Cutting a C₁₃H₁₁ radical with two hexagons into fragments: lower bounds in the Hubbard model

The molecule is C₁₃H₁₁, with the SMILES [CH2]C1=C2C=CC(=C)C(=C)C2=CC=C1. Its 13 carbons, numbered in that order, have one π orbital each, and the 14 bonds are 1–2–…–7, 8–9, 10–11–12–13, 2–13, 3–10, 6–8 and 8–10. The Hamiltonian is H = −t Σ hᵢⱼ + U Σ nᵢ↑nᵢ↓, where hᵢⱼ = Σσ (c†ᵢσ cⱼσ + h.c.) hops along a bond. Here t = 1 and U = 8, so energies are in units of t.

We bound E₀, the lowest energy of this finite lattice model with 13 π electrons, using interacting pieces of at most six atoms.

Bounds are rounded outwards (lower ones down, upper ones up, after a tiny safety margin that can shift even round values). Gaps and percentages come from the printed numbers.

From above, the best determinant found gives −3.424 and a matrix-product state of bond dimension 200 gives E₀ ≤ −4.410, with a hopping energy of −8.38. For a lower bound, put xᵢ = nᵢ − 1 and qᵢ = xᵢ²/2. Since Σxᵢ = 0, the on-site terms equal 8Σqᵢ. If H is cut into pieces, E₀ is at least the sum of their lowest eigenvalues, each taken over all electron numbers N and spins S (Anderson's bound).

Start with the hexagons with linking pieces. A linking piece is a bond that those rings miss, with its neighbours if that makes at most six. Each term is shared equally among those of the five pieces that contain it.

piece | how many | N, S | energy ≥
−h₁₂ − (1/2)(h₂₃ + h₂,₁₃) + 8q₁ + 4(q₂ + q₁₃) + (8/3)q₃ | 1 | 4, 1 | −0.7869
−(1/2)(h₂₃ + h₂,₁₃ + h₃,₁₀) − (h₁₀,₁₁ + h₁₁,₁₂ + h₁₂,₁₃) + 4(q₂ + q₁₃) + (8/3)(q₃ + q₁₀) + 8(q₁₁ + q₁₂) | 1 | 6, 0 | −1.9359
−(h₃₄ + h₄₅) − (1/2)(h₃,₁₀ + h₅₆ + h₈,₁₀) − (1/3)h₆₈ + (8/3)(q₃ + q₆ + q₈ + q₁₀) + 8q₄ + 4q₅ | 1 | 6, 0 | −1.7546
−(1/2)h₅₆ − h₆₇ − (1/3)h₆₈ + 4q₅ + (8/3)(q₆ + q₈) + 8q₇ | 1 | 4, 1 | −0.8037
−(1/3)h₆₈ − h₈₉ − (1/2)h₈,₁₀ + (8/3)(q₆ + q₈ + q₁₀) + 8q₉ | 1 | 4, 1 | −0.8292

So E₀ ≥ −0.7869 − 1.9359 − 1.7546 − 0.8037 − 0.8292 = −6.1103. The pieces' ground states disagree: ⟨h₈,₁₀⟩ is 0.59 in {6, 8, 9, 10} but 1.04 in {3, 4, 5, 6, 8, 10} (the trial state has 0.46), and ⟨q₈⟩ is 0.009 in {5, 6, 7, 8} but 0.073 in {6, 8, 9, 10} (the trial state has 0.048). Moving a little of a term to the piece where it contributes the higher energy raises the sum.

The next table tunes the shares, then adds a free-electron piece that spans the whole graph (its minimum is −Σ|one-electron levels|), and then lets overlapping pieces trade terms Sᵢ·Sⱼ, xᵢxⱼ and longer hops that cancel in the sum. A piece that lies inside a larger one is dropped.

pieces | how many | atoms in each | equal | tuned | free piece | trades | gap/hopping energy | seconds
bonds | 14 | 2 | −12.514 | −12.211 | −11.197 | −11.197 | 81% | 2.1
stars (an atom and its neighbours) | 10 | 3–4 | −6.815 | −5.339 | −5.339 | −5.298 | 11% | 4.9
connected triples | 20 | 3 | −7.815 | −6.630 | −6.630 | −6.542 | 25% | 10
hexagons with linking pieces | 5 | 4–6 | −6.111 | −5.247 | −5.247 | −5.133 | 8.6% | 17
connected sets of four | 32 | 4 | −7.590 | −5.171 | −5.171 | −5.037 | 7.5% | 49
bonds with all their neighbours | 11 | 4–6 | −6.453 | −4.900 | −4.900 | −4.804 | 4.7% | 60

For the bonds with all their neighbours, the three steps remove 76%, 0% and 5% of the equal shares' gap. The connected sets of four end above the hexagons with linking pieces, although the latter have up to six atoms.

Here is a whole certificate on the bonds with all their neighbours, with the shares from the column “tuned” rounded. A piece's slack is its mean in the trial state less its bound.

piece | copies | N, S | energy ≥ | slack
−0.1(h₁₂ + h₂₃) − 0.05(h₂,₁₃ + h₃₄ + h₃,₁₀) + 0.8(q₁ + q₂) + 0.65q₃ + 0.05(q₄ + q₁₃) | 1 | 6, 0 | −0.127 | 0.017
−0.9h₁₂ − 0.5h₂₃ − 0.95h₂,₁₃ − 0.45h₁₂,₁₃ + 7.2q₁ + 7.15q₂ − 0.1q₃ + 0.35q₁₂ + 6.9q₁₃ | 1 | 4, 0 or 6, 0 | −0.984 | 0.074
−0.35(h₂₃ + h₃,₁₀) − 0.9h₃₄ − 0.55h₄₅ + 0.05q₂ + 6.15q₃ + 7.5q₄ + 0.75q₅ + 0.4q₁₀ | 1 | 5, 1/2 | −0.763 | 0.126
−0.05(h₂₃ + h₃₄ + h₈,₁₀) − 0.15h₃,₁₀ − 0.1h₁₀,₁₁ + q₃ + 0.1q₄ + 1.05q₁₀ + 0.15q₁₁ | 1 | 6, 0 | −0.147 | 0.031
0.05(q₁₂ + q₁₃) | 1 | 2, 0 or 2, 1 | −0.001 | 0.005
0.05q₄ | 1 | 1, 1/2 | −0.001 | 0.003
−0.35(h₃,₁₀ + h₁₀,₁₁) − 0.4h₆₈ − 0.8h₈₉ − 0.75h₈,₁₀ + 0.2q₃ − 0.1q₆ + 6.4(q₈ + q₉) + 5.25q₁₀ + 0.45q₁₁ | 1 | 5, 1/2 or 7, 1/2 | −0.910 | 0.093
−0.1(h₃,₁₀ + h₈,₁₀ + h₁₁,₁₂) − 0.2h₁₀,₁₁ + 0.1(q₃ + q₁₂) + 0.05q₈ + 1.45q₁₀ + 1.4q₁₁ | 1 | 5, 1/2 | −0.190 | 0.035
−0.45h₄₅ − 0.9h₅₆ − 0.85h₆₇ − 0.4h₆₈ + 0.3q₄ + 7.2q₅ + 6.9q₆ + 6.95q₇ − 0.05q₈ | 1 | 4, 0 or 6, 0 | −0.869 | 0.052
−0.1(h₅₆ + h₈,₁₀) − 0.15h₆₇ − 0.2(h₆₈ + h₈₉) + 0.05q₅ + 1.2q₆ + 1.05q₇ + 1.6(q₈ + q₉) | 1 | 6, 0 | −0.266 | 0.016
−0.35h₁₀,₁₁ − 0.9h₁₁,₁₂ − 0.55h₁₂,₁₃ − 0.15q₁₀ + 6q₁₁ + 7.5q₁₂ + q₁₃ | 1 | 4, 0 | −0.681 | 0.077

So E₀ ≥ −0.127 − 0.984 − 0.763 − 0.147 − 0.001 − 0.001 − 0.910 − 0.190 − 0.869 − 0.266 − 0.681 = −4.939. The slacks add up to 0.529, which is this certificate's gap, and 24% of that lies in the piece on {2, 3, 4, 5, 10}. The best entry in the table of all the cuts gives −4.804 ≤ E₀ ≤ −4.410.